The bottom of a frustrated band on an infinite decorated chain of four sites per cell

The operator cᵢ† puts a particle on site i. H is the sum of h over all shifts of the site numbers by multiples of 4. Enclose the lowest one-particle energy E₀ for
  (a) h = (c₁†c₄ + c₂†c₃ − c₂†c₄ − c₂†c₆ − c₃†c₄ − c₃†c₆ + h.c.) − c₁†c₁ − c₃†c₃
  (b) h = (−c₁†c₄ − c₂†c₃ − c₂†c₄ + c₂†c₆ − c₃†c₄ − c₃†c₆ + h.c.) + c₄†c₄
  (c) h = (−c₁†c₄ − 2c₂†c₃ − 2c₂†c₄ − c₂†c₆ + c₃†c₄ − c₃†c₆ + h.c.) + 2c₁†c₁ + 2c₃†c₃ + c₄†c₄
  (d) h = (2c₁†c₄ + 2c₂†c₃ + c₂†c₄ − c₂†c₆ + 2c₃†c₄ − c₃†c₆ + h.c.) + 2c₃†c₃

Bounds are rounded outwards (lower ones down, upper ones up). Percentages come from the rounded numbers as printed.

(a) For amplitudes that gain a phase z = exp(ik) per cell, H becomes
  [−1, 0, 0, 1]
  [0, −z − z⁻¹, 1 − z⁻¹, −1]
  [0, 1 − z, −1, −1]
  [1, −1, −1, 0]
Making every hopping negative can only lower E₀, as replacing ψ by |ψ| shows. The least ratio Hψ/ψ of any positive ψ is then a lower bound (Barta). With all hoppings negative and z = 1, (1, 6, 5, 3) goes to (−4, −25, −20, −12), so E₀ ≥ −25/6 ≥ −4.17.

With the true signs, and x = cos k in [−1, 1], the leading minors of H + 2.7 are
  1.7
  −3.4x + 4.59 ≥ 1.19, least at x = 1
  −2.38x + 4.403 ≥ 2.023, least at x = 1
  −5.026x + 5.2181 ≥ 0.1921, least at x = 1
The last is never negative and the others are positive, so by Sylvester's criterion E₀ ≥ −2.7. But det(H + 2.6) = −3.792x + 3.3056 is −0.4864 at x = 1, so a level lies below −2.6.

Hence −2.7 ≤ E₀ ≤ −2.6, a gap of 4.8% of the upper bound's depth below the spectrum's mean (at −1/2). Numerically (uncertified) E₀ ≈ −2.6751, so the upper bound has 75% of the slack.

(b) Now H(z) is
  [0, 0, 0, −1]
  [0, z + z⁻¹, −1 − z⁻¹, −1]
  [0, −1 − z, 0, −1]
  [−1, −1, −1, 1]
With all hoppings negative and z = 1, (2, 9, 6, 4) goes to (−4, −34, −22, −13), so E₀ ≥ −34/9 ≥ −3.78.

With the true signs, the leading minors of H + 2.4 are
  2.4
  4.8x + 5.76 ≥ 0.96, least at x = −1
  6.72x + 9.024 ≥ 2.304, least at x = −1
  10.448x + 10.6016 ≥ 0.1536, least at x = −1
So E₀ ≥ −2.4. But det(H + 2.3) = 7.934x + 6.5011 is −1.4329 at x = −1, so a level lies below −2.3.

Hence −2.4 ≤ E₀ ≤ −2.3, a gap of 3.9% of the upper bound's depth below the spectrum's mean (at 1/4). Numerically E₀ ≈ −2.3914, so the upper bound has 91% of the slack.

(c) Now H(z) is
  [2, 0, 0, −1]
  [0, −z − z⁻¹, −2 − z⁻¹, −2]
  [0, −2 − z, 2, 1]
  [−1, −2, 1, 1]
With all hoppings negative and z = 1, (1, 9, 5, 5) goes to (−3, −43, −22, −19), so E₀ ≥ −43/9 ≥ −4.78.

With the true signs, the leading minors of H + 4 are
  6
  −12x + 24 ≥ 12, least at x = 1
  −96x + 114 ≥ 18, least at x = 1
  −428x + 431 ≥ 3, least at x = 1
So E₀ ≥ −4. But det(H + 3.9) = −405.578x + 387.6091 is −17.9689 at x = 1, so a level lies below −3.9.

Hence −4 ≤ E₀ ≤ −3.9, a gap of 1.9% of the upper bound's depth below the spectrum's mean (at 5/4). Numerically E₀ ≈ −3.9863, so the upper bound has 86% of the slack.

(d) Now H(z) is
  [0, 0, 0, 2]
  [0, −z − z⁻¹, 2 − z⁻¹, 1]
  [0, 2 − z, 2, 2]
  [2, 1, 2, 0]
With all hoppings negative and z = 1, (1, 3, 2, 2) goes to (−4, −14, −9, −9), so E₀ ≥ −14/3 ≥ −4.67.

With the true signs, the leading minors of H + 2.9 are
  2.9
  −5.8x + 8.41 ≥ 2.61, least at x = 1
  −16.82x + 26.709 ≥ 9.889, least at x = 1
  −13.978x + 15.9661 ≥ 1.9881, least at x = 1
So E₀ ≥ −2.9. But det(H + 2.8) = −10.304x + 10.0096 is −0.2944 at x = 1, so a level lies below −2.8.

Hence −2.9 ≤ E₀ ≤ −2.8, a gap of 3.0% of the upper bound's depth below the spectrum's mean (at 1/2). Numerically E₀ ≈ −2.8148, so the lower bound has 85% of the slack.